A particle in a wavy disc with the harmonics 1 and 3

A hard wall follows (ρ cos t, ρ sin t), with ρ = 1 + 0.2 cos t + 0.1 cos 3t. Bound the lowest eigenvalue λ of the continuum −∇² inside.

Bounds, including those on the sums u and v, are rounded outwards (lower ones down, upper ones up). Percentages come from the printed bounds.

The area is 1.025π, so Faber–Krahn gives λ ≥ 5.642. In polar coordinates, these two sums solve −∇²ψ = k²ψ exactly, for k = 2.38 and 2.44:

u = J₀(2.38r) + 0.49 J₁(2.38r) cos θ − 0.03 J₂(2.38r) cos 2θ + 0.72 J₃(2.38r) cos 3θ − 0.44 J₄(2.38r) cos 4θ + 0.63 J₅(2.38r) cos 5θ − 3 J₆(2.38r) cos 6θ
v = J₀(2.44r) + 0.54 J₁(2.44r) cos θ − 0.04 J₂(2.44r) cos 2θ + 0.7 J₃(2.44r) cos 3θ − 0.39 J₄(2.44r) cos 4θ + 0.54 J₅(2.44r) cos 5θ − 2.6 J₆(2.44r) cos 6θ

Along the part of the wall that symmetry doesn't repeat, with each term rounded to four decimals and left out if that gives zero:

t | r | u on the wall | v on the wall
0° | 1.300 | −0.2903 + 0.1486 − 0.0146 + 0.2343 − 0.0637 + 0.0308 − 0.0403 = 0.0048 | −0.3127 + 0.1472 − 0.0194 + 0.2369 − 0.0607 + 0.0293 − 0.0398 = −0.0192
15° | 1.264 | −0.2628 + 0.1590 − 0.0126 + 0.1581 − 0.0293 + 0.0071 = 0.0195 | −0.2872 + 0.1602 − 0.0168 + 0.1602 − 0.0280 + 0.0067 = −0.0049
30° | 1.173 | −0.1818 + 0.1750 − 0.0072 + 0.0233 − 0.0173 + 0.0232 = 0.0152 | −0.2100 + 0.1817 − 0.0096 + 0.0223 − 0.0165 + 0.0230 = −0.0091
45° | 1.071 | −0.0721 + 0.1680 − 0.1149 + 0.0346 − 0.0095 = 0.0061 | −0.1027 + 0.1784 − 0.1176 + 0.0333 − 0.0091 = −0.0177
60° | 1.000 | 0.0130 + 0.1285 + 0.0064 − 0.1400 + 0.0138 + 0.0049 − 0.0096 = 0.0170 | −0.0181 + 0.1381 + 0.0087 − 0.1438 + 0.0133 + 0.0047 − 0.0096 = −0.0067
75° | 0.981 | 0.0368 + 0.0676 + 0.0109 − 0.0948 − 0.0129 + 0.0087 = 0.0163 | 0.0058 + 0.0729 + 0.0149 − 0.0975 − 0.0124 + 0.0084 = −0.0079
90° | 1.000 | 0.0130 + 0.0128 − 0.0275 + 0.0096 = 0.0079 | −0.0181 + 0.0175 − 0.0265 + 0.0096 = −0.0175
105° | 1.019 | −0.0105 − 0.0653 + 0.0113 + 0.1032 − 0.0147 − 0.0104 = 0.0136 | −0.0415 − 0.0699 + 0.0154 + 0.1059 − 0.0141 − 0.0099 = −0.0141
120° | 1.000 | 0.0130 − 0.1285 + 0.0064 + 0.1400 + 0.0138 − 0.0049 − 0.0096 = 0.0302 | −0.0181 − 0.1381 + 0.0087 + 0.1438 + 0.0133 − 0.0047 − 0.0096 = −0.0047
135° | 0.929 | 0.1039 − 0.1920 + 0.0837 + 0.0214 + 0.0050 = 0.0220 | 0.0732 − 0.2083 + 0.0862 + 0.0206 + 0.0048 = −0.0235
150° | 0.827 | 0.2425 − 0.2455 − 0.0052 + 0.0071 + 0.0036 + 0.0033 = 0.0058 | 0.2139 − 0.2692 − 0.0071 + 0.0068 + 0.0034 + 0.0033 = −0.0489
165° | 0.736 | 0.3679 − 0.2746 − 0.0077 − 0.0469 − 0.0046 − 0.0006 = 0.0335 | 0.3423 − 0.3033 − 0.0106 − 0.0486 − 0.0045 − 0.0006 = −0.0253
180° | 0.700 | 0.4176 − 0.2820 − 0.0082 − 0.0581 − 0.0077 − 0.0019 − 0.0013 = 0.0584 | 0.3934 − 0.3122 − 0.0113 − 0.0603 − 0.0075 − 0.0018 − 0.0013 = −0.0010

A fine grid with a bound on the second derivative proves u ≥ 0.0048 and v ≤ −0.0010 on the whole wall. As v(0) = 1, a nodal domain of v lies inside, so λ ≤ 2.44² = 5.9536. If u were negative somewhere inside, that nodal domain would have the level 2.38², and so by Faber–Krahn an area of at least 1.020π. For r ≤ 0.1, |Jₘ(x)| ≤ (x/2)ᵐ/m! gives u ≥ J₀(0.238) − 0.059 > 0. The remaining area 1.015π is too small. So u is positive, and by Barta λ ≥ 2.38² = 5.6644. Linear programs for the coefficients, which must leave a margin for the gaps in the grid, give:

highest order | lower | upper | gap/upper | time
0 | 3.4 | 11.9 | 71% | 0.2 s
1 | 4.67 | 7.04 | 34% | 0.2 s
2 | 4.71 | 6.95 | 32% | 0.3 s
4 | 5.68 | 5.97 | 4.9% | 0.3 s
7 | 5.776 | 5.862 | 1.5% | 0.5 s
11 | 5.803 | 5.836 | 0.57% | 1.0 s
17 | 5.811 | 5.827 | 0.27% | 1.3 s

The best lower bound, 5.811, beats Faber–Krahn by 3.0%.